Building Bazley's bound for ¹Σ⁺, ³Σ⁺ and ³Π in LiH₂³⁺ (line with spacings R and 2R, R = 1.25 bohr)

Two electrons move in the continuum around fixed nuclei: Li, H(1) and H(2) lie on a line in that order, with spacings R and 2R, where R = 1.25. In atomic units Ĥ = h₁ + h₂ + 1/r₁₂, with h = −∇²/2 − 3/r_Li − 1/r_H(1) − 1/r_H(2). Energies omit the nuclear repulsion, 3/1.25 + 1/2.5 + 3/3.75 = 3.6. The point group is C∞v, of whose rotations about the z axis only multiples of 45° are used to sort the states. In each of the sectors ¹Σ⁺ (totally symmetric), ³Σ⁺ and ³Π (transforming like x), the levels are E₀ ≤ E₁ ≤ …, with each multiplet counted once. Which configurations carry the lower bound on E₀?

Bounds are rounded outwards (lower ones down, upper ones up). Gaps and percentages come from the printed numbers.

The states of h below −0.591 are counted by the eigenvalues above 1 of its Birman–Schwinger kernel. Expanding that in 1950 Sturmians, with a bound on the rest, shows that eigenvalue number 31 is at most 0.983, so there are only 30: 10×σ + 6×π + 3×δ + φ. Gaussian orbitals |i⟩ approximate those, and 5×σ + 2×π + δ more, marked °, allow for correlation. Bounds on their residuals prove h ≥ Σ eᵢ|i⟩⟨i| − 0.591(1 − P), where P projects on all 41. These are the main ones used below, with their radius about the centre of charge, their mean inverse distance from each kind of centre (which shows where they sit) and their e:

orbital | √⟨r²⟩ | ⟨1/r_Li⟩ | ⟨1/r_H(1)⟩ | ⟨1/r_H(2)⟩ | e
1σ | 1.12 | 2.98 | 0.83 | 0.27 | −5.586
2σ | 1.15 | 0.90 | 1.43 | 0.39 | −2.647
1π | 1.73 | 0.83 | 0.66 | 0.28 | −1.999
3σ | 2.39 | 0.75 | 0.49 | 0.31 | −1.797
4σ | 2.7 | 0.44 | 0.48 | 0.95 | −1.677
2π | 2.6 | 0.45 | 0.48 | 0.38 | −1.246
6σ | 3.0 | 0.46 | 0.49 | 0.62 | −1.039
3π | 3.6 | 0.40 | 0.37 | 0.22 | −1.017
7σ | 4.4 | 0.38 | 0.29 | 0.19 | −0.920
6π | 6.2 | 0.24 | 0.23 | 0.16 | −0.616
11σ° | 2.6 | 1.32 | 0.79 | 0.40 | −0.448
12σ° | 2.9 | 0.79 | 0.67 | 1.64 | −0.216
7π° | 2.3 | 1.19 | 0.77 | 0.29 | −0.202
13σ° | 2.4 | 1.40 | 0.67 | 0.33 | −0.176
8π° | 2.9 | 1.03 | 0.74 | 0.26 | −0.023
15σ° | 1.5 | 2.13 | 1.62 | 0.34 | 0.525

Without repulsion a configuration has its bare energy, the sum of its e. A state with an electron outside P is only known to lie above −5.586 − 0.591 = −6.177, a ceiling on every bound from these orbitals. Bazley's projection restores part of the repulsion: by Cauchy–Schwarz, 1/r₁₂ is at least the operator that is (Q r₁₂ Q)⁻¹ on a set Q of configurations and 0 elsewhere, so that replacement lowers every level. A bound is set either by an eigenvalue of the matrix inside Q or by something left outside. Q starts from the lowest configuration. Each later step adds the lowest one outside if that holds the bound down, and otherwise the one that gains most at that step. The first few give a certificate: with their bare energies D on a diagonal and a rounded matrix M ≥ Q r₁₂ Q, completing squares in D + M⁻¹ − x leaves as many negative ones as there are eigenvalues below x. That is done with the exact M⁻¹ and shown rounded, without terms under 0.0005, and rounding M and x can leave it a little below the table's row for the same configurations. The conclusions use each table's last row, and not these short certificates.

¹Σ⁺ has 15·16/2 (σ⊗σ) + 8·9/2 (π⊗π) + 4·5/2 (δ⊗δ) + 1·2/2 (φ⊗φ) = 167 configurations. From above, 128 correlated Gaussians give −9.4597, which leaves 1.7123 to recover from bare (1σ)².

added to Q | its bare energy | bound set by | E₀ ≥ | recovered
(1σ)² | −5.586 − 5.586 = −11.172 | Q's matrix | −9.810 | 79.5%
1σ 2σ | −5.586 − 2.647 = −8.233 | Q's matrix | −9.790 | 80.7%
1σ 3σ | −5.586 − 1.797 = −7.383 | Q's matrix | −9.773 | 81.7%
1σ 4σ | −5.586 − 1.677 = −7.263 | Q's matrix | −9.761 | 82.4%
1σ 11σ° | −5.586 − 0.448 = −6.034 | Q's matrix | −9.748 | 83.2%
1σ 7σ | −5.586 − 0.920 = −6.506 | Q's matrix | −9.735 | 83.9%
1σ 12σ° | −5.586 − 0.216 = −5.802 | Q's matrix | −9.722 | 84.7%
all 167 |  | Q's matrix | −9.598 | 91.9%

For the first three, with x = −9.776:

rows of M | rows of M⁻¹, to four decimals | diagonal of D + M⁻¹ − x
0.735  −0.152  0.159 | 1.4081  0.1273  −0.0983 | 0.0121
−0.152  1.488  −0.251 | 0.1273  0.6984  0.0794 | 2.2414
0.159  −0.251  1.952 | −0.0983  0.0794  0.5305 | 2.9235

The quadratic form is about 2.924(v₃ − 0.034v₁ + 0.027v₂)² + 2.239(v₂ + 0.058v₁)² + 0.0013v₁². Outside Q nothing is below 1σ 4σ at −7.263, so E₀ ≥ −9.776, against the table's −9.773.

³Σ⁺ has 15·14/2 (σ⊗σ) + 8·7/2 (π⊗π) + 4·3/2 (δ⊗δ) = 139 configurations. From above, 256 correlated Gaussians give −7.5417, which leaves 0.6913 to recover from bare 1σ 2σ.

added to Q | its bare energy | bound set by | E₀ ≥ | recovered
1σ 2σ | −5.586 − 2.647 = −8.233 | Q's matrix | −7.609 | 90.3%
1σ 4σ | −5.586 − 1.677 = −7.263 | Q's matrix | −7.603 | 91.1%
1σ 6σ | −5.586 − 1.039 = −6.625 | Q's matrix | −7.596 | 92.1%
2σ 3σ | −2.647 − 1.797 = −4.444 | Q's matrix | −7.591 | 92.9%
1σ 15σ° | −5.586 + 0.525 = −5.061 | Q's matrix | −7.588 | 93.3%
2σ 13σ° | −2.647 − 0.176 = −2.823 | Q's matrix | −7.585 | 93.7%
1σ 3σ | −5.586 − 1.797 = −7.383 | Q's matrix | −7.583 | 94.0%
all 139 |  | Q's matrix | −7.554 | 98.2%

For the first three, with x = −7.597:

rows of M | rows of M⁻¹, to four decimals | diagonal of D + M⁻¹ − x
1.603  −0.323  −0.231 | 0.6482  0.0778  0.0606 | 0.0122
−0.323  3.229  −0.689 | 0.0778  0.3332  0.0737 | 0.6672
−0.231  −0.689  3.357 | 0.0606  0.0737  0.3172 | 1.2892

The quadratic form is about 1.289(v₃ + 0.047v₁ + 0.057v₂)² + 0.663(v₂ + 0.112v₁)² + 0.0011v₁². Outside Q nothing is below 1σ 3σ at −7.383, so E₀ ≥ −7.597, against the table's −7.596.

³Π has 15·8 (σ⊗π) + 8·4 (π⊗δ) + 4·1 (δ⊗φ) = 156 configurations. From above, 256 correlated Gaussians give −6.9063, which leaves 0.6787 to recover from bare 1σ 1π.

added to Q | its bare energy | bound set by | E₀ ≥ | recovered
1σ 1π | −5.586 − 1.999 = −7.585 | Q's matrix | −6.971 | 90.5%
1σ 3π | −5.586 − 1.017 = −6.603 | Q's matrix | −6.962 | 91.8%
1σ 8π° | −5.586 − 0.023 = −5.609 | Q's matrix | −6.956 | 92.7%
1σ 6π | −5.586 − 0.616 = −6.202 | Q's matrix | −6.951 | 93.4%
1π 3σ | −1.999 − 1.797 = −3.796 | Q's matrix | −6.948 | 93.9%
1σ 2π | −5.586 − 1.246 = −6.832 | Q's matrix | −6.945 | 94.3%
1σ 7π° | −5.586 − 0.202 = −5.788 | Q's matrix | −6.944 | 94.4%
all 156 |  | Q's matrix | −6.918 | 98.3%

For the first three, with x = −6.957:

rows of M | rows of M⁻¹, to four decimals | diagonal of D + M⁻¹ − x
1.627  −0.380  −0.171 | 0.6421  0.0853  0.0717 | 0.0141
−0.380  3.251  −0.463 | 0.0853  0.3290  0.0801 | 0.6830
−0.171  −0.463  2.083 | 0.0717  0.0801  0.5038 | 1.8518

The quadratic form is about 1.852(v₃ + 0.039v₁ + 0.043v₂)² + 0.680(v₂ + 0.121v₁)² + 0.0014v₁². Outside Q nothing is below 1σ 2π at −6.832, so E₀ ≥ −6.957, against the table's −6.956.

Taking out of the full Q every configuration with an orbital of one symmetry lowers the bounds by:

orbitals | ¹Σ⁺ | ³Σ⁺ | ³Π
σ | 1.574 (to bare (1σ)²) | 0.679 (to bare 1σ 2σ) | 0.667 (to bare 1σ 1π)
π | 0.037 | 0.005 | 0.667 (to bare 1σ 1π)
δ | under 0.001 | under 0.001 | 0.006
φ | under 0.001 | unused | under 0.001

The full bounds took 37 s. In the vector that attains each (uncertified), the slack comes from the projected repulsion and from replacing h by e. Those two parts reach from the unrounded bound up to that vector's own true energy, and so need not add up to the gap to the Gaussians' upper bound. That gap is also given relative to the ionization energy (the ion's ground energy, from a separate trial function, less this level's upper bound: −5.582 + 9.459 = 3.877 for ¹Σ⁺, −5.582 + 7.541 = 1.959 for ³Σ⁺, −5.582 + 6.906 = 1.324 for ³Π).

sector | leading weights | true − projected repulsion | ⟨h₁ + h₂⟩ − bare | gap
¹Σ⁺ | (1σ)² 0.978, 1σ 2σ 0.0086, 1σ 3σ 0.0045 | 1.6205 − 1.4848 = 0.1357 | 0.0199 | 0.1383 (3.6%)
³Σ⁺ | 1σ 2σ 0.963, 1σ 4σ 0.018, 1σ 3σ 0.011 | 0.6422 − 0.6362 = 0.0060 | 0.0084 | 0.0123 (0.63%)
³Π | 1σ 1π 0.941, 1σ 2π 0.027, 1σ 3π 0.023 | 0.6154 − 0.6088 = 0.0066 | 0.0095 | 0.0117 (0.88%)